One electron on the bare nuclei of C₂H₃NO₃ (SMILES NC(=O)C(=O)O)

The 9 nuclei of C₂H₃NO₃ are fixed by this idealized Z-matrix, in bohr and degrees:
N1
C2 N1 2.6
O3 C2 2.3 N1 123
C4 C2 2.95 N1 114 O3 180
O5 C4 2.3 C2 123 N1 0
O6 C4 2.5 C2 114 N1 180
H7 N1 1.9 C2 119 O3 0
H8 N1 1.9 C2 121 O3 180
H9 O6 1.85 C4 105 C2 180
One nonrelativistic electron in ℝ³ has H = −½Δ − Σ Zᵢ/rᵢ in atomic units. We enclose the deepest levels of this ion, C₂H₃NO₃⁴⁵⁺.

Bounds are rounded outwards (lower ones down, upper ones up). Percentages come from the printed numbers.

Near a nucleus Z, the other 8 attract by Φ + U₁ + U₂ + …, where the multipole Uₗ has the angular mean square (Mₗrˡ)²/(2l+1), so M₁ is the field. Its 1s level should be near e = −Z²/2 − Φ. Distances are shown rounded, but all sums use them unrounded.
N1: Φ = 6/2.6 + 8/4.31 + 6/4.66 + 8/5.28 + 8/6.85 + 2×1/1.9 + 1/8.13 ≈ 9.311, so e ≈ −33.811. The fields, 0.89 from C2, 0.43 from O3, 0.29 from O5, 0.28 from H7 and 4 more, combine to M₁ = 1.56; M₂ = 0.494 and M₃ = 0.226.
C2: Φ = 7/2.6 + 8/2.3 + 6/2.95 + 8/4.62 + 8/4.58 + 1/3.89 + 1/3.93 + 1/6.13 ≈ 12.357, so e ≈ −30.357. The fields, 1.5 from O3, 1.0 from N1, 0.69 from C4, 0.38 from O6 and 4 more, combine to M₁ = 0.273; M₂ = 0.805 and M₃ = 0.423.
O3: Φ = 7/4.31 + 6/2.3 + 6/4.62 + 8/6.68 + 8/5.23 + 1/4.78 + 1/6.000 + 1/7.05 ≈ 8.775, so e ≈ −40.775. The fields, 1.1 from C2, 0.38 from N1, 0.29 from O6, 0.28 from C4 and 4 more, combine to M₁ = 2.08; M₂ = 0.605 and M₃ = 0.223.
C4: Φ = 7/4.66 + 6/2.95 + 8/4.62 + 8/2.3 + 8/2.5 + 1/6.42 + 1/4.90 + 1/3.47 ≈ 12.593, so e ≈ −30.593. The fields, 1.5 from O5, 1.3 from O6, 0.69 from C2, 0.37 from O3 and 4 more, combine to M₁ = 0.118; M₂ = 0.847 and M₃ = 0.459.
O5: Φ = 7/5.28 + 6/4.62 + 8/6.68 + 6/2.3 + 8/4.22 + 1/7.18 + 1/4.63 + 1/4.23 ≈ 8.917, so e ≈ −40.917. The fields, 1.1 from C4, 0.45 from O6, 0.28 from C2, 0.25 from N1 and 4 more, combine to M₁ = 2.11; M₂ = 0.610 and M₃ = 0.224.
O6: Φ = 7/6.85 + 6/4.58 + 8/5.23 + 6/2.5 + 8/4.22 + 1/8.43 + 1/7.36 + 1/1.85 ≈ 8.953, so e ≈ −40.953. The fields, 0.96 from C4, 0.45 from O5, 0.29 from O3, 0.29 from H9 and 4 more, combine to M₁ = 1.82; M₂ = 0.492 and M₃ = 0.203.

Cutting space into disjoint balls and their exterior, with Neumann conditions, lowers every level. For a nucleus alone in a ball of radius d, the slopes of hydrogen's regular s and p solutions at Zd give floors, in units of Z²: O (d = 0.7) has its first two levels above −0.503×64 and −0.181×64; N (d = 0.8) has its first two levels above −0.503×49 and −0.181×49; C (d = 0.8) has its first two levels above −0.509×36 and −0.193×36; H (d = 0.5) has no level under −3.056. In C4's ball the others attract by at most Σ Z/(distance − 0.8) ≈ 7/3.86 + 6/2.15 + 8/3.82 + 8/1.5 + 8/1.7 + 1/5.62 + 1/4.10 + 1/2.67, which rounds up to 17.6. The exterior's potential is harmonic, so it is lowest on some ball's surface. For each ball, here are that attraction, the floors under its first two levels, and the floor under the potential on its surface.
ball | others | first | second | surface
N1 | 12.3 | −37.0 | −21.2 | −21.1
C2 | 17.1 | −35.5 | −24.1 | −24.6
O3 | 11.0 | −43.2 | −22.6 | −22.5
C4 | 17.6 | −36.0 | −24.6 | −25.1
O5 | 11.2 | −43.4 | −22.8 | −22.7
O6 | 11.3 | −43.5 | −22.9 | −22.8
H9 (the worst H) | 13.6 | −16.7 | – | −15.6
So at most 6 levels lie under ρ = −25.1, set by C4's surface, and the ground energy is at least −43.5, against −1058 for the united atom.

With that count, Temple's lower bound lies about σ²/(−25.1 − e) under the energy of a trial function with variance σ². A plain 1s has σ² ≈ M₁²/Z² + 9M₂²/2Z⁴ + 45M₃²/Z⁶. The factor 1 + Σ Uₗ(1/(lZ²) + r/((l+1)Z)), over l ≤ L, cancels those multipoles and gains about 9M₁²/4Z⁴ + 15M₂²/2Z⁶ + 525M₃²/8Z⁸.
N1: σ² ≈ 1.56²/49 + 0.494²/534 + 0.226²/2614 ≈ 0.050, and with every remainder bounded it is at most 0.051, costing 0.051/8.71 = 0.0059. Polarizing gains 0.0023 + 1.6×10⁻⁵ + 5.8×10⁻⁷, and leaves σ² ≤ 0.00069, 7.5×10⁻⁵, 4.9×10⁻⁵ for L = 1, 2, 3.
C2: σ² ≈ 0.273²/36 + 0.805²/288 + 0.423²/1037 ≈ 0.0045, and with every remainder bounded it is at most 0.0047, costing 0.0047/5.26 = 0.00089. Polarizing gains 0.00013 + 0.00010 + 7.0×10⁻⁶, and leaves σ² ≤ 0.0026, 0.00024, 2.8×10⁻⁵ for L = 1, 2, 3.
O3: σ² ≈ 2.08²/64 + 0.605²/910 + 0.223²/5825 ≈ 0.068, and with every remainder bounded it is at most 0.069, costing 0.069/15.7 = 0.0044. Polarizing gains 0.0024 + 1.0×10⁻⁵ + 1.9×10⁻⁷, and leaves σ² ≤ 0.00063, 5.9×10⁻⁵, 4.6×10⁻⁵ for L = 1, 2, 3.
C4: σ² ≈ 0.118²/36 + 0.847²/288 + 0.459²/1037 ≈ 0.0031, and with every remainder bounded it is at most 0.0033, costing 0.0033/5.49 = 0.00060. Polarizing gains 2.4×10⁻⁵ + 0.00012 + 8.2×10⁻⁶, and leaves σ² ≤ 0.0029, 0.00028, 3.1×10⁻⁵ for L = 1, 2, 3.
O5: σ² ≈ 2.11²/64 + 0.610²/910 + 0.224²/5825 ≈ 0.070, and with every remainder bounded it is at most 0.070, costing 0.070/15.8 = 0.0044. Polarizing gains 0.0024 + 1.1×10⁻⁵ + 2.0×10⁻⁷, and leaves σ² ≤ 0.00064, 6.2×10⁻⁵, 4.8×10⁻⁵ for L = 1, 2, 3.
O6: σ² ≈ 1.82²/64 + 0.492²/910 + 0.203²/5825 ≈ 0.052, and with every remainder bounded it is at most 0.053, costing 0.053/15.9 = 0.0033. Polarizing gains 0.0018 + 6.9×10⁻⁶ + 1.6×10⁻⁷, and leaves σ² ≤ 0.00040, 3.7×10⁻⁵, 2.8×10⁻⁵ for L = 1, 2, 3.

Lehmann's method treats the 6 functions together: if (H−λ)(H−ρ) is negative on the span of m of them, m levels lie between λ and ρ. Terms between sites are bounded by Cauchy–Schwarz. This and Ritz's upper bounds take 0.7 s of interval arithmetic. The table has each level's enclosure without polarization, its widths before rounding as L grows, and the best enclosure.
level | near | L=0 | widths at L=1, 2, 3 | best | width/Φ
1 | O6 | [−40.9560, −40.9526] | 2×10⁻⁵, 2×10⁻⁶, 2×10⁻⁶ | [−40.954467, −40.954464] | 3×10⁻⁵%
2 | O5 | [−40.9216, −40.9171] | 4×10⁻⁵, 3×10⁻⁶, 3×10⁻⁶ | [−40.919621, −40.919617] | 4×10⁻⁵%
3 | O3 | [−40.7795, −40.7751] | 4×10⁻⁵, 3×10⁻⁶, 3×10⁻⁶ | [−40.777507, −40.777503] | 5×10⁻⁵%
4 | N1 | [−33.8168, −33.8110] | 8×10⁻⁵, 8×10⁻⁶, 5×10⁻⁶ | [−33.813342, −33.813336] | 6×10⁻⁵%
5 | C4 | [−30.59320, −30.59259] | 0.0005, 5×10⁻⁵, 9×10⁻⁶ | [−30.592757, −30.592747] | 8×10⁻⁵%
6 | C2 | [−30.35750, −30.35660] | 0.0005, 5×10⁻⁵, 8×10⁻⁶ | [−30.356856, −30.356847] | 7×10⁻⁵%

The O levels spread over at least 0.176, from O6 up to O3. The C levels spread over at least 0.235, from C4 up to C2. To more digits O5's e is in [−40.9171622, −40.9171621], so level 2 lies between 0.00245 and 0.00246 below it. The balls' −43.5 was 6.2% too low.